Bounding an observable with 2-RDM conditions: 6 electrons in 6 orbitals of the triplet C[C]S

The triplet C₂H₄S (SMILES C[C]S, with its heavy atoms numbered from the left). Bond lengths in Å: C2–S 1.67; C1–H4 1.10. We keep 6 electrons in 6 localized ROHF/6-31G orbitals of the triplet, and freeze the other 26. Filled in the mean field: 1 = σ(C2–S), 2 = σ(C1–H4). Half filled: 3 = sp(C2), 4 = p(C2). Empty: 5 = σ*(C2–S), 6 = σ*(C1–H4).

H = Σ h_pq E_pq + ½ Σ (pq|rs)(E_pq E_rs − δ_qr E_ps), where E_pq = a_p†a_q + b_p†b_q, and a and b annihilate up and down electrons. Our bounds are for this finite model, defined by these rounded integrals, with h_pq = h_qp, (pq|rs) = (qp|rs) = (rs|pq) and all others zero. Repulsion integrals under 8 were replaced by their mean field. All energies are in millihartree.
h11 = −2788, h22 = −2315, h33 = −2218, h44 = −2234, h55 = −1825, h66 = −1431, h12 = −1, h13 = −71, h14 = 12, h15 = −331, h23 = 45, h24 = −88, h26 = −98, h35 = 56, h36 = −2, h45 = 18, h46 = 49, h56 = −28
(11|11) = 637, (11|22) = 225, (11|33) = 439, (11|44) = 457, (11|55) = 548, (11|66) = 224, (22|22) = 665, (22|33) = 254, (22|44) = 276, (22|55) = 225, (22|66) = 621, (33|33) = 564, (33|44) = 478, (33|55) = 426, (33|66) = 254, (44|44) = 534, (44|55) = 439, (44|66) = 274, (55|55) = 524, (55|66) = 224, (66|66) = 627
(13|13) = 36, (14|14) = 42, (15|15) = 123, (24|24) = 16, (26|26) = 153, (34|34) = 40, (35|35) = 33, (45|45) = 25, (46|46) = 12
(11|13) = −9, (11|15) = 62, (11|23) = −12, (11|24) = 32, (11|26) = 18, (11|35) = 22, (11|36) = 10, (11|45) = −9, (11|46) = −33, (22|15) = 35, (22|23) = 14, (22|24) = −52, (22|35) = −22, (22|36) = −15, (22|46) = 32, (33|13) = 53, (33|15) = 99, (33|23) = −20, (33|24) = 34, (33|26) = 31, (33|35) = −23, (33|36) = 16, (33|46) = −33, (44|13) = 28, (44|14) = −12, (44|15) = 115, (44|23) = −15, (44|24) = 40, (44|26) = 26, (44|35) = −22, (44|36) = 12, (44|45) = −9, (44|46) = −35, (55|13) = −10, (55|15) = 61, (55|23) = −12, (55|24) = 31, (55|26) = 21, (55|36) = 10, (55|46) = −31, (66|15) = 35, (66|23) = 14, (66|24) = −48, (66|35) = −22, (66|36) = −13, (66|46) = 33
(13|15) = 26, (14|34) = 22, (14|45) = 28, (15|24) = 12, (15|26) = 8, (15|35) = −25, (15|46) = −12, (24|26) = 17, (24|46) = −11, (26|36) = 9, (26|46) = −25, (34|45) = 8

We want two-sided bounds on A = m2n6, a charge correlation of σ(C1–H4) and σ*(C1–H4), in the lowest triplet. Which conditions matter for it? The variational 2-RDM (two-electron reduced density matrix) lower bound, or bootstrap, is a semidefinite program. Its unknowns are the one- and two-body moments (expectation values), and it minimizes ⟨H⟩ under conditions that the true state meets. The moments that it finds, the minimizer, need not be those of any state. They can be taken real, and averaged over spin rotations. For an open shell, averaging over rotations makes the program smaller but the bound weaker. We start with the sum rules ⟨N⟩ = 6, ⟨E_pq N⟩ = 6⟨E_pq⟩ and ⟨S²⟩ = 2, and with ⟨O†O⟩ ≥ 0 for every O that removes two electrons (the P condition), adds two (Q) or moves one (G). To bound A, we minimize ⟨A⟩ or ⟨−A⟩ instead, with the ceiling ⟨H⟩ ≤ −9286.07, which is just above the energy of CI in the configurations 221100, 201102, 021120, 121110, 120120, 022110, 211101, 211002, 201201, 220110, 111210 and 121011. We build several such CI states with the help of the exact eigenvector, and pick one with a small error. At each step we try further conditions, going on to larger ones, up to a limit, if none gains much. We shortlist them by their results, and from that list keep the cheapest that narrows the range at least three quarters as much as the best. Tables also give the gain in the energy bound.

For orbital 1, say, α1 = a1†a1, β1 = b1†b1, α1′ = 1 − α1, n1 = E11, m1 = 2 − n1, S1 is its spin, and z1, s1 and d1 project on zero, single and double occupation. A configuration lists the number of electrons in each orbital. We compare with a trial state, here the lowest triplet eigenvector, at −9286.539. Its main configurations, with their weights rounded down, are 221100 98.2%, 201102 0.78%, 021120 0.49%, 121110 0.21%, 120120 0.05%, 022110 0.03%. Numbers are computed in floating point unless they are called proved. Proved bounds are rounded outwards. Unproved energies and gains can be off by 1 in their last digit, as we round them so that they add up. Working uses the printed numbers, an expectation value given without working uses the unrounded moments, and a 0 may be a small number rounded.

The trial state has ⟨A⟩ = 0.0331. Adding λA to H, made Hermitian, would change its energy by λ⟨A⟩ − ½χλ² to second order, with χ = 0.149 per hartree. So actual states with a small extra energy g can shift ⟨A⟩ by about √(2χg). P, Q and G bound the energy by −9289.453, which is g = 3.383 below the ceiling, and that suggests a range of ±0.0318. Diagonalizing H + λA for all λ shows that actual triplet states within that g shift it by −0.0241 and +0.0393 at most.

Step 1. The range is 0.0101 to 0.0753, a width of 0.0652. We always look at the end that is further from the trial state's value. Here that is the upper end, the minimizer of ⟨−A⟩. We show a few of the moments, rounded, in units of 10⁻⁴. We mostly pick ones that differ a lot from the trial state's, or that A or a test below depends on.
moment | meaning | trial state | minimizer
d6 | σ*(C1–H4) doubly occupied | 83 | 190
m2 | holes in σ(C1–H4) | 171 | 384
n6 | electrons in σ*(C1–H4) | 173 | 388
m2n6 | holes in σ(C1–H4) times electrons in σ*(C1–H4) | 331 | 753
S3·S5 | spin correlation of sp(C2) and σ*(C2–S) | 3 | 26
S3·S6 | spin correlation of sp(C2) and σ*(C1–H4) | 1 | 53
E62² | a pair from σ(C1–H4) to σ*(C1–H4) | −1766 | −2632
Against the trial state, the minimizer changes the terms of H that move no electrons by +21.95. Among the others, it saves most on moving a pair from σ(C1–H4) to σ*(C1–H4) (−13.26).

To find the numbered tests, we scan thousands of simple inequalities at the minimizer, and pick a few that it breaks, favouring short ones with a large estimated gain.

Erdahl's T2 condition is ⟨O†O + OO†⟩ ≥ 0 for any sum O of products of a creator followed by two annihilators. The three-body terms cancel.
(1) This tests the amplitude for moving an electron from sp(C2) to p(C2) with the T2 operators u = b6†b3a6 and v = b6†b4a6, writing (u,v) for ⟨u†v + vu†⟩.
(u,u) = ⟨β3α6β6′ + β3′α6′β6⟩ = ⟨β6 + β3α6 − β3β6 − α6β6⟩ = 194 + 76 − 111 − 190 = −31, which is already impossible
(v,v) = ⟨β4α6β6′ + β4′α6′β6⟩ = ⟨β6 + β4α6 − β4β6 − α6β6⟩ = 194 + 111 − 83 − 190 = 32
(u,v) = ⟨b4†b3α6 − b4†b3β6⟩ = −25 − 13 = −38
For O = 2u + v, (O,O) = 4(−31) + 32 + 4(−38) = −244, which is impossible. The trial state gives 15.9.

(2) While sp(C2) holds one electron, the other orbitals have spin ½ or 3/2, to make 1 in all. Then S3·S = ½(S² + S3² − (S − S3)²) is 1 or −½. So S3·S ≤ s3.
⟨S3·S⟩ = ⟨¾ s3 + S1·S3 + S2·S3 + S3·S4 + S3·S5 + S3·S6⟩ = ¾(9975) + 16 + 35 + 2493 + 26 + 53 ≈ 10104
⟨s3 − S3·S⟩ = 9975 − 10104 = −129, which is impossible. The trial state gives 0.1.

(3) The spin of sp(C2) can couple to σ*(C2–S) only while that holds one electron, and S3·S5 is −¾ in a singlet and ¼ in a triplet. So S3·S5 ≤ ¼ s5.
⟨¼ s5 − S3·S5⟩ = ¼(5) − 26 = −24.75, which is impossible. The trial state gives 4.3.

T1 is like T2, but for products of three annihilators. Three sets in braces give the orbitals for each of O's three factors. Doublet or quartet limits O to that spin. The Brillouin conditions are ⟨[H, E_pq]⟩ = 0, which holds in any eigenstate.
A condition's cost is its number of Lagrange multipliers: one for an equation or inequality, and r(r + 1)/2 for each spin block with r rows, which makes 2034 for P, Q and G.
To search for good orbitals for a type of condition, we estimate the gains of many choices for the end that we look at, solve with up to three of the most promising, and list the best for that end. Other candidates may just take the orbitals of a numbered test. In all we solve with 12 conditions, and list 10.
condition | cost | energy gain | least ⟨A⟩ | greatest ⟨A⟩ | width
(2) alone | 1 | 0.124 | 0.0104 | 0.0743 | 0.0639
(1) alone | 1 | 0.038 | 0.0101 | 0.0746 | 0.0645
(3) alone | 1 | 0.099 | 0.0103 | 0.0746 | 0.0643
(2) for every choice of orbitals | 6 | 0.199 | 0.0107 | 0.0738 | 0.0631
Brillouin conditions | 15 | 0.000 | 0.0101 | 0.0753 | 0.0652
doublet T2 on {1,5}†{1,4}{4,5} | 105 | 0.630 | 0.0118 | 0.0709 | 0.0591
(1) for every choice of orbitals | 120 | 0.207 | 0.0103 | 0.0730 | 0.0627
T2 on {1,5}†{1,4}{4,5} | 126 | 1.419 | 0.0145 | 0.0642 | 0.0497
T1 on {1,5}{3,4}{1,2,5} | 157 | 1.166 | 0.0137 | 0.0666 | 0.0529
quartet T2 on {1,4,5}†{1,5,6}{4,5,6} | 171 | 0.636 | 0.0118 | 0.0705 | 0.0587
The Brillouin conditions close 0% of the energy gap, and 0% of the range. We keep T2 on {1,5}†{1,4}{4,5}.

Step 2. We look at the upper end, the minimizer of ⟨−A⟩.
moment | meaning | trial state | minimizer
m2 | holes in σ(C1–H4) | 171 | 329
n6 | electrons in σ*(C1–H4) | 173 | 331
z2 | σ(C1–H4) empty | 81 | 161
m2n6 | holes in σ(C1–H4) times electrons in σ*(C1–H4) | 331 | 642
E62² | a pair from σ(C1–H4) to σ*(C1–H4) | −1766 | −2428

(4) X = α4 + α6 − α2′ takes integer values, so X(X − 1) ≥ 0.
⟨½X(X − 1)⟩ = ⟨α2′ − α2′α4 − α2′α6 + α4α6⟩ = 164 − 109 − 160 + 68 = −37, which is impossible. The trial state gives 0.2.

(5) W = S2·S4 − 3 S2·S6 vanishes unless σ(C1–H4) has an unpaired electron. If only orbital 4 has one too, W ≥ −¾, and if only 6 has, W ≥ −¾. If both have, W is −½ in the quartet and ½ ± ½√13 in the doublets. So, rounding down, W ≥ −(11/8) s2.
⟨(11/8) s2 + S2·S4 − 3 S2·S6⟩ = (11/8)(6) + (−56) − 3(3) ≈ −57, which is impossible. The trial state gives 9.2.

T2′ extends T2 by letting each of its two squares add its own single annihilators, on any of the same orbitals, to O. Braces limit O to some orbitals. We can ask that a few orbitals have a positive reduced density matrix, with only the electron numbers and spins that the other orbitals can complete. Its higher moments are new unknowns, shared with any other condition on those orbitals. A triangle inequality says that the probabilities of an occupation pattern on three spin orbitals and of its opposite have a nonnegative sum.
We solve with 10 conditions, and list 7.
condition | cost | energy gain | least ⟨A⟩ | greatest ⟨A⟩ | width
Brillouin conditions | 15 | 0.017 | 0.0145 | 0.0640 | 0.0495
density matrix of {2,4,6} | 103 | 0.287 | 0.0151 | 0.0605 | 0.0454
T2′ on {1,2,3,4,6}†{2}{6} | 225 | 0.236 | 0.0149 | 0.0611 | 0.0462
quartet T2 on {2,3,4,6} | 300 | 0.360 | 0.0153 | 0.0595 | 0.0442
density matrices of {1,3,5}, {2,4,6} and {3,4,6} | 309 | 0.696 | 0.0170 | 0.0563 | 0.0393
all triangle inequalities | 440 | 0.118 | 0.0148 | 0.0631 | 0.0483
T2 on {2,3,4,6}†{6}{1,2,4,6} | 484 | 0.328 | 0.0152 | 0.0598 | 0.0446
We keep the density matrices of {1,3,5}, {2,4,6} and {3,4,6}.

Step 3. We look at the upper end, the minimizer of ⟨−A⟩. The unit is now 10⁻⁵.
moment | meaning | trial state | minimizer
d6 | σ*(C1–H4) doubly occupied | 827 | 1409
n6 | electrons in σ*(C1–H4) | 1728 | 2919
z2 | σ(C1–H4) empty | 807 | 1376
m2n6 | holes in σ(C1–H4) times electrons in σ*(C1–H4) | 3309 | 5629
E62² | a pair from σ(C1–H4) to σ*(C1–H4) | −17659 | −22942

(6) The spin of σ(C2–S) can couple to σ*(C1–H4) only while that holds one electron. So S1·S6 ≤ ¼ s6.
⟨¼ s6 − S1·S6⟩ = ¼(101) − 55 = −29.75, which is impossible. The trial state gives 19.

(7) This tests the amplitude for moving an electron from sp(C2) to p(C2) with the T2′ operators u = b2†a2b3, v = α2′a4 and w = β2′a4.
(u,u) = ⟨α2β2′β3 + α2′β2β3′⟩ = ⟨α2′ − α2′β2′ − α2′β3 + β2′β3⟩ = 1441 − 1376 − 717 + 690 = 38
(v,v) = ⟨α2′α4 + α2′α4′⟩ = ⟨α2′⟩ = 1441
(w,w) = ⟨β2′α4 + β2′α4′⟩ = ⟨β2′⟩ = 1441
(u,v) = ⟨−a4†b2†b3a2⟩ = 335
(u,w) = ⟨a4†b2†b3a2⟩ = −335
(v,w) = ⟨α2′β2′⟩ = 1376
For O = u − v + w, (O,O) = 38 + 1441 + 1441 − 2(335) + 2(−335) − 2(1376) = −1172, which is impossible. The trial state gives 119.

We solve with 20 conditions, and list 10. From a long list like this one we also drop some at random, but never the best of all for that end.
condition | cost | energy gain | least ⟨A⟩ | greatest ⟨A⟩ | width
(7) alone | 1 | 0.041 | 0.0171 | 0.0557 | 0.0386
density matrix of {1,6} | 15 | 0.000 | 0.0170 | 0.0563 | 0.0393
Brillouin conditions | 15 | 0.017 | 0.0171 | 0.0561 | 0.0390
density matrix of {2,3,4} | 103 | 0.081 | 0.0173 | 0.0551 | 0.0378
T2′ on {2,4}†{2}{3,4} | 115 | 0.046 | 0.0171 | 0.0556 | 0.0385
T2′ on {2,3,4} | 606 | 0.066 | 0.0172 | 0.0553 | 0.0381
T1 on {1,2,3,4,5} | 875 | 0.220 | 0.0181 | 0.0537 | 0.0356
density matrices of {1,3,4,5} and {2,3,4,6} | 1626 | 0.541 | 0.0202 | 0.0496 | 0.0294
all of T1 | 2695 | 0.457 | 0.0197 | 0.0508 | 0.0311
T2 on {2,4,6}†{1,3,4,6}{2,3,4,5} | 4350 | 0.191 | 0.0179 | 0.0538 | 0.0359
We keep the density matrices of {1,3,4,5} and {2,3,4,6}.

For comparison, we add whole conditions to P, Q and G in place of ours.
condition | cost | energy gap | width | width with the Brillouin conditions too
all of T1 | 2695 | 0.434 | 0.0329 | 0.0329
all of T2′ | 30201 | 0.026 | 0.0243 | 0.0243

For the member of the multiplet with Sz = S, which S₊ annihilates, instead of the average over rotations, P, Q and G alone would cost 5772 and leave an energy gap of 0.194.

For the conditions that we kept, the Lagrange multipliers write A and −A as constants plus terms with nonnegative expectation values (sum-of-squares certificates, too long to print). Rounding them and the trial state, checking in exact arithmetic and rounding the result outwards proves 0.0201 ≤ ⟨A⟩ ≤ 0.0497.